The vorticity at which a superconducting disc nucleates in a non-uniform field

The linearized Ginzburg–Landau operator H = (−i∇ − A)² acts on the continuum disc r < 1, with ∂ψ/∂r = 0 at r = 1. The field is B = 2 − 16r², so A_φ = r − 4r³. Which angular factor e^(imφ) has the lowest level E, and what is E?

Bounds, including those on the potential, are rounded outwards (lower ones down, upper ones up). Gaps come from the printed numbers.

The enclosed flux is Φ = r² − 4r⁴ quanta, and sector m has the potential (m − Φ)²/r². Since −3 ≤ Φ ≤ 0.0625, any m < −3 or m > 1 has a higher potential everywhere than the nearer of those two, and can't be lowest. Put x = r² and write the radial function as r^|m| f(x). For f > 0 obeying the boundary conditions, a sector's lowest level lies within the range of Hf/f (Barta). When its numerator and denominator are expanded in x^j(1 − x)^(n − j), with n the larger degree, Hf/f is a weighted mean of the ratios of their coefficients. Numerical solutions suggest separating the sectors at 2.4.

The potential alone exceeds 3.6 for m = 1.

m = 0: Hf = −4x f″ − 4f′ + (x − 8x² + 16x³)f, with f′(1) = 0.
  f = 6 − 3x + x² − x³ + x⁴, f′ = −3 + 2x − 3x² + 4x³,
  Hf/f = (12 − 10x − 15x² + 57x³ − 57x⁴ + 25x⁵ − 24x⁶ + 16x⁷)/(6 − 3x + x² − x³ + x⁴).
The ratios are 12/6 ≈ 2.00, 74/39 ≈ 1.90, 177/109 ≈ 1.62, 252/169 ≈ 1.49, 241/157 ≈ 1.54, 148/88 ≈ 1.68, 32/28 ≈ 1.14, 4/4 ≈ 1.00, all below 2.4.

m = −3: Hf = −4x f″ − 16f′ + (6 − 23x − 8x² + 16x³)f, with f′(1) = −(3/2)f(1).
  f = 5 − 3x, f′ = −3,
  Hf/f = (78 − 133x + 29x² + 104x³ − 48x⁴)/(5 − 3x).
The ratios are 78/5 ≈ 15.60, 179/17 ≈ 10.53, 98/21 ≈ 4.67, 75/11 ≈ 6.82, 30/2 ≈ 15.00, all above 2.4.

m = −2: Hf = −4x f″ − 12f′ + (4 − 15x − 8x² + 16x³)f, with f′(1) = −f(1).
  f = 5 − 3x² + x³, f′ = −6x + 3x²,
  Hf/f = (20 + 21x − 112x² + 129x³ + 9x⁴ − 56x⁵ + 16x⁶)/(5 − 3x² + x³).
The ratios are 20/5 ≈ 4.00, 141/30 ≈ 4.70, 293/72 ≈ 4.07, 291/89 ≈ 3.27, 234/60 ≈ 3.90, 126/21 ≈ 6.00, 27/3 ≈ 9.00, all above 2.4.

m = −1: Hf = −4x f″ − 8f′ + (2 − 7x − 8x² + 16x³)f, with f′(1) = −½f(1).
  f = 6 − x − x² − x³ + x⁴, f′ = −1 − 2x − 3x² + 4x³,
  Hf/f = (20 − 20x + 5x² + 29x³ + x⁴ − 15x⁵ − 24x⁶ + 16x⁷)/(6 − x − x² − x³ + x⁴).
The ratios are 20/6 ≈ 3.333, 120/41 ≈ 2.927, 305/119 ≈ 2.563, 454/189 ≈ 2.402, 467/177 ≈ 2.638, 332/98 ≈ 3.388, 110/30 ≈ 3.667, 12/4 ≈ 3.000, all above 2.4.

So the ground state has m = 0. Polynomials fitted to flatten Hf/f about the numerical energies, checked exactly, for it and for m = −1, which lies about 1.38 higher:
degree | E ≥ | E ≤ | m = −1 level ≥ | ≤ | E's gap/splitting | seconds
3 | 1.21 | 1.99 | 2.68 | 3.30 | 0.57 | 0.01
4 | 1.595 | 1.632 | 2.91 | 3.08 | 0.027 | 0.02
6 | 1.6105 | 1.6179 | 2.9896 | 2.9967 | 0.0054 | 0.02
8 | 1.614103 | 1.614140 | 2.993057 | 2.993150 | 2.7e-5 | 0.03
11 | 1.61412087 | 1.61412106 | 2.993103498 | 2.993103520 | 1.4e-7 | 0.04

The candidate sectors' lowest levels are about 9.816 (m = −3), 5.515 (m = −2), 2.993 (m = −1), 1.614 (m = 0) and 8.168 (m = 1).

The lowest sector as B is scaled:
factor | m | lower | upper
0.3 | 0 | 0.1631 | 0.1632
0.55 | 0 | 0.5338 | 0.5339
0.85 | 0 | 1.2086 | 1.2087
1 | 0 | 1.6141 | 1.6142
1.1 | 0 | 1.9008 | 1.9009